Replacing the long-range repulsion in a 12-dot piece of the triangular lattice by a short-range lower bound

The dots, with one orbital each, lie on a triangular grid:

     1
   2   3   4
 5   6       7   8
       9  10  11
            12

The 18 nearest-neighbour bonds are 1–2–3–4, 5–6, 7–8, 9–10–11–12, 1–3, 2–5, 2–6, 3–6, 4–7, 6–9, 7–10, 7–11, 8–11 and 10–12. The Hamiltonian is H = −t Σ hᵢⱼ + U Σ nᵢ↑nᵢ↓ + Σ Vᵢⱼnᵢnⱼ, where hᵢⱼ = Σσ (c†ᵢσ cⱼσ + h.c.) hops along a bond. Here t = 1 and U = 6, so energies are in units of t. The last sum has each pair of dots once. At r spacings apart, Vᵢⱼ is 1.6/r rounded to 0.01.

E₀ is the lowest energy of this finite extended Hubbard model with three electrons. How much of the repulsion can a short-range model keep, while staying below it as an operator?

Bounds are rounded outwards (lower ones down, upper ones up), and the uniform repulsion W is rounded down. Errors come from the printed numbers.

Up to one-body terms the repulsion is ½Σᵢⱼ Vᵢⱼnᵢnⱼ, with Vᵢᵢ = U. Its rows for inequivalent dots are:
dot 1: 6.00, 1.60, 1.60, 0.92, 0.80, 0.92, 0.60, 0.46, 0.60, 0.53, 0.44, 0.40
dot 2: 1.60, 6.00, 1.60, 0.80, 1.60, 1.60, 0.60, 0.44, 0.80, 0.60, 0.46, 0.44
dot 3: 1.60, 1.60, 6.00, 1.60, 0.92, 1.60, 0.92, 0.60, 0.92, 0.80, 0.60, 0.53
dot 4: 0.92, 0.80, 1.60, 6.00, 0.60, 0.92, 1.60, 0.92, 0.80, 0.92, 0.80, 0.60

Put xᵢ = nᵢ − ρᵢ, with ρ = (0.2, 0.37, 0.31, 0.11, 0.2, 0.31, 0.31, 0.2, 0.11, 0.31, 0.37, 0.2) rounded from the symmetry-averaged density of H's numerical ground state and adjusted so that Σxᵢ = 0; all eigenvalues below are on such neutral vectors. If V − W is positive semidefinite on them, dropping ½x·(V − W)x can only lower the energy. This is Onsager's argument, and it leaves the repulsion W and a one-body potential. The simpler model's ground state, tried in the full H, also gives an upper bound. A uniform on-site W can be as large as V's least eigenvalue, 3.739, whose charge pattern is (0.14, 0.00, −0.42, 0.33, −0.14, 0.42, −0.42, 0.14, −0.33, 0.42, 0.00, −0.14). With W = 3.73, the dropped term's mean in H's numerical ground state is spread over V's eigenvectors as follows.

eigenvalue v | ⟨x²⟩ along it | ½(v − 3.73)⟨x²⟩
3.739 | 0.2427 | 0.001
3.959 | 0.2685 | 0.031
3.964 | 0.2699 | 0.032
4.058 | 0.3000 | 0.049
4.333 | 0.2076 | 0.063
4.546 | 0.2480 | 0.101
4.795 | 0.1555 | 0.083
5.456 | 0.1866 | 0.161
5.590 | 0.1704 | 0.158
6.446 | 0.1499 | 0.204
8.755 | 0.0908 | 0.228

A small semidefinite program then chooses, for each of three ranges, a W that is positive semidefinite on neutral vectors and makes that mean nearly least, and V − W ⪰ 0 is checked exactly after rounding. The table has one entry of each symmetry class where some W isn't 0.

dot or pair | V | W on-site | W up to one bond | W up to two bonds
1 | 6.00 | 4.20 | 4.98 | 5.50
2 | 6.00 | 3.97 | 5.25 | 5.52
3 | 6.00 | 3.68 | 4.75 | 5.16
4 | 6.00 | 3.59 | 4.42 | 5.18
1–2 | 1.60 | 0 | 0.80 | 1.16
1–3 | 1.60 | 0 | 0.61 | 1.03
2–3 | 1.60 | 0 | 0.70 | 1.00
3–4 | 1.60 | 0 | 0.48 | 0.81
3–6 | 1.60 | 0 | 0.48 | 0.84
1–4 | 0.92 | 0 | 0 | 0.32
1–5 | 0.80 | 0 | 0 | 0.42
1–6 | 0.92 | 0 | 0 | 0.36
2–4 | 0.80 | 0 | 0 | 0.17
3–7 | 0.92 | 0 | 0 | 0.14
3–9 | 0.92 | 0 | 0 | 0.14

Each interacting model's energy is certified by Cholesky factorization in every spin sector, in about 0.06 s. The best determinant found gives −5.848, which is 0.333 above the last row's upper bound. Errors are measured from that bound, as shares of this correlation energy.

W | largest eigenvalue of V − W | dropped term's mean in H's state | Σ⟨nᵢ↑nᵢ↓⟩ in the simpler model | E₀ ≥ | E₀ ≤ | lower bound's error
none (Hartree) | 8.76 | 5.381 | 0.17 | −11.864 | −5.741 | 1707%
uniform on-site | 5.03 | 1.111 | 0.09 | −7.331 | −6.139 | 345%
on-site | 4.81 | 0.932 | 0.08 | −7.149 | −6.141 | 291%
up to one bond | 1.88 | 0.255 | 0.07 | −6.442 | −6.177 | 78%
up to two bonds | 0.22 | 0.079 | 0.07 | −6.261 | −6.181 | 24%
all of V | 0.00 | 0.000 | 0.07 | −6.182 | −6.181 | –

Cutting V off in the fluctuations x, while keeping the one-body potential, isn't safe. Taking U alone or U and the bonds' Vᵢⱼ as W leaves least eigenvalues of −2.26 and −2.25 in V − W, and gives energies of about −4.723 and −5.901, both above E₀.